Ising model on the spinel cation lattice: how to share the energy among clusters

The infinite spinel cation lattice has sites (1,1,−3), (3,−1,−1) of type A and (0,0,0), (2,2,0), (2,0,2), (0,2,2) of type B, repeated with periods (4,4,0), (4,0,4) and (0,4,4), with metric R² = x² + y² + z². Each site has a spin σ = ±1, and H = Σ J σᵢσⱼ, counting each pair once, with couplings labelled by symmetry class.

class | R² | example | pairs per site
1 | 8 | (0,0,0) to (2,2,0), B–B | 2
2 | 11 | (−3,1,1) to (0,0,0), A–B | 4
4 | 24 | (0,0,0) to (4,−2,2), B–B | 4

Bound the ground-state energy per site, E₀, for (J₁, J₂, J₄) = (−3, −1, 2), (−8, −7, 6) and (4, 1, −1).

With spatial averages C = ⟨σᵢσⱼ⟩, the energy per site is E = 2J₁C₁ + 4J₂C₂ + 4J₄C₄. If a cluster's energy ε averages to E over its symmetry images, then E₀ ≥ min ε. Equal shares divide each coefficient by the number of such terms in the cluster. Optimized shares, from a linear program, move weight between terms that are congruent under the lattice's symmetries. Consistent marginals also allow differences of congruent products that are not in H, which average to zero too. Every bound is checked exactly on all states. The clusters need not be nested, and a site's letter also stands for its value.

sites | cluster | terms in C₁, C₂, C₄ | states up to symmetry
4 | a (3,−1,−1), b (0,0,0), c (2,2,0), d (4,−2,2) | 1, 3, 2 | 12
8 | a (−2,0,−2), b (−4,2,−2), c (−1,3,−1), d (0,0,0), e (−4,4,0), f (−3,1,1), g (0,2,2), k (−2,4,2) | 6, 12, 6 | 42
9 | a (−3,−3,−3), b (0,−2,−2), c (−2,0,−2), d (−2,−2,0), e (0,0,0), f (2,2,0), g (2,0,2), k (0,2,2), l (3,3,3) | 12, 6, 6 | 92
10 | a (4,0,−4), b (6,0,−2), c (4,2,−2), d (3,−1,−1), e (4,−4,0), f (6,−2,0), g (0,0,0), k (2,2,0), l (4,−2,2), m (2,0,2) | 12, 9, 12 | 208
13 | a (2,−2,−4), b (4,0,−4), c (2,−4,−2), d (0,−2,−2), e (6,0,−2), f (4,2,−2), g (3,−1,−1), k (4,−4,0), l (6,−2,0), m (0,0,0), o (2,2,0), p (4,−2,2), r (2,0,2) | 18, 12, 24 | 436

The 8-site cluster can be checked by hand. The table below lists its states up to symmetry and a flip of all spins, with their sums of the terms in C₁, C₂, C₄, and their energies.
For (−3, −1, 2), equal shares for (C₁, C₂, C₄) are (−1, −1/3, 4/3), which gives ε₁ ≥ −6.
For (−8, −7, 6), equal shares are (−8/3, −7/3, 4), which gives ε₂ ≥ −68/3.
For (4, 1, −1), equal shares are (4/3, 1/3, −2/3), which gives ε₃ ≥ −12.

abcdefgk | sums of its terms | 3ε₁ | 3ε₂ | 3ε₃
++++++++ | 6, 12, 6 | −6 | −60 | 24
+++++++− | 2, 8, 2 | −6 | −48 | 12
++++++−− | 2, 4, −2 | −18 | −68 | 16
+++++−++ | 6, 0, 6 | 6 | 24 | 12
+++++−+− | 2, 0, 2 | 2 | 8 | 4
+++++−−− | 2, 0, −2 | −14 | −40 | 12
++++−+−+ | −2, 4, 2 | 10 | 12 | −8
++++−+−− | 2, 0, −2 | −14 | −40 | 12
++++−−+− | 2, 0, −2 | −14 | −40 | 12
++++−−−+ | −2, 0, 2 | 14 | 40 | −12
++++−−−− | 2, 0, −2 | −14 | −40 | 12
+++−−+++ | −2, 4, −2 | −6 | −36 | 0
+++−−++− | −2, 0, −2 | −2 | −8 | −4
+++−−+−− | 2, −4, −2 | −10 | −12 | 8
+++−−−++ | −2, 0, −2 | −2 | −8 | −4
+++−−−+− | −2, 0, −2 | −2 | −8 | −4
++−++−++ | 6, −12, 6 | 18 | 108 | 0
++−++−+− | 2, −8, 2 | 10 | 64 | −4
++−+−−−+ | −2, −4, 2 | 18 | 68 | −16
++−−−−++ | −2, −4, −2 | 2 | 20 | −8
+−+−+++− | −6, 0, 6 | 42 | 120 | −36
+−+−+−+− | −6, 0, 6 | 42 | 120 | −36

For (−3, −1, 2), take σ = +1 only where y ≡ 0, 6, 7 mod 8 (12-site cell). Its moments (C₁, C₂, C₄) are (1/3, 1/6, −1/3), so E₀ ≤ −16/3. The table gives a lowest state of each cluster under equal shares, and its lower bounds. Gaps, in brackets, are relative to the ordering energy (a uniformly random configuration’s energy minus this one’s), 16/3. Consistent marginals gain nothing over optimized shares on these clusters. An entry “same” repeats the bound to its left.

sites | lowest state | equal | optimized
4 | +++− | −46/3 (188%) | −14 (163%)
8 | ++++++−− | −6 (13%) | same
9 | +++++−−−− | −15 (181%) | −42/5 (58%)
10 | ++++++−−+− | −8 (50%) | −6 (13%)
13 | +++++++++−−+− | −6 (13%) | −38/7 (1.8%)

So −38/7 ≤ E₀ ≤ −16/3. On 4 sites equal shares pick +++−, which, averaged over the cluster's symmetries, gives ⟨ab⟩ = 1 but ⟨ad⟩ = −1, although these are congruent.

For (−8, −7, 6), take σ = +1 only at (0,−2,−2), (−2,0,−2), (−2,−2,0), (0,0,0), with periods (8,0,0), (0,8,0), (0,0,8) (24-site cell). Its moments are (1/2, 1/2, 0), so E₀ ≤ −22. Gaps, in brackets, are relative to the ordering energy, 22. Consistent marginals gain nothing over optimized shares on these clusters.

sites | lowest state | equal | optimized
4 | +++− | −148/3 (124%) | −40 (82%)
8 | ++++++−− | −68/3 (3.0%) | same
9 | +++++−−−− | −60 (173%) | −172/5 (56%)
10 | ++++++−−+− | −28 (27%) | −68/3 (3.0%)
13 | +++++++++−−+− | −74/3 (12%) | −156/7 (1.3%)

So −156/7 ≤ E₀ ≤ −22.

For (4, 1, −1), take σ = +1 only at (3,−1,−1), (−2,−2,0), (0,0,0), (0,2,2), (−2,4,2), (3,3,3), (2,−2,4), (4,0,4), (0,−2,6), (−2,0,6), with periods (8,0,0), (0,8,0), (4,4,8) (24-site cell). Its moments are (−1/3, −1/6, 1/3), so E₀ ≤ −14/3. Gaps, in brackets, are relative to the ordering energy, 14/3. Consistent marginals gain nothing over optimized shares on these clusters.

sites | lowest state | equal | optimized
4 | ++−− | −28/3 (100%) | −8 (71%)
8 | +−+−+++− | −12 (157%) | same
9 | +−−−+−−−+ | −8 (71%) | −16/3 (14%)
10 | ++−−+−+++− | −22/3 (57%) | −16/3 (14%)
13 | +−+−+++−−+−+− | −52/9 (24%) | −16/3 (14%)

So −16/3 ≤ E₀ ≤ −14/3.

The linear programs for the two largest clusters took 0.09 s on 10 sites and 0.1 s on 13 sites.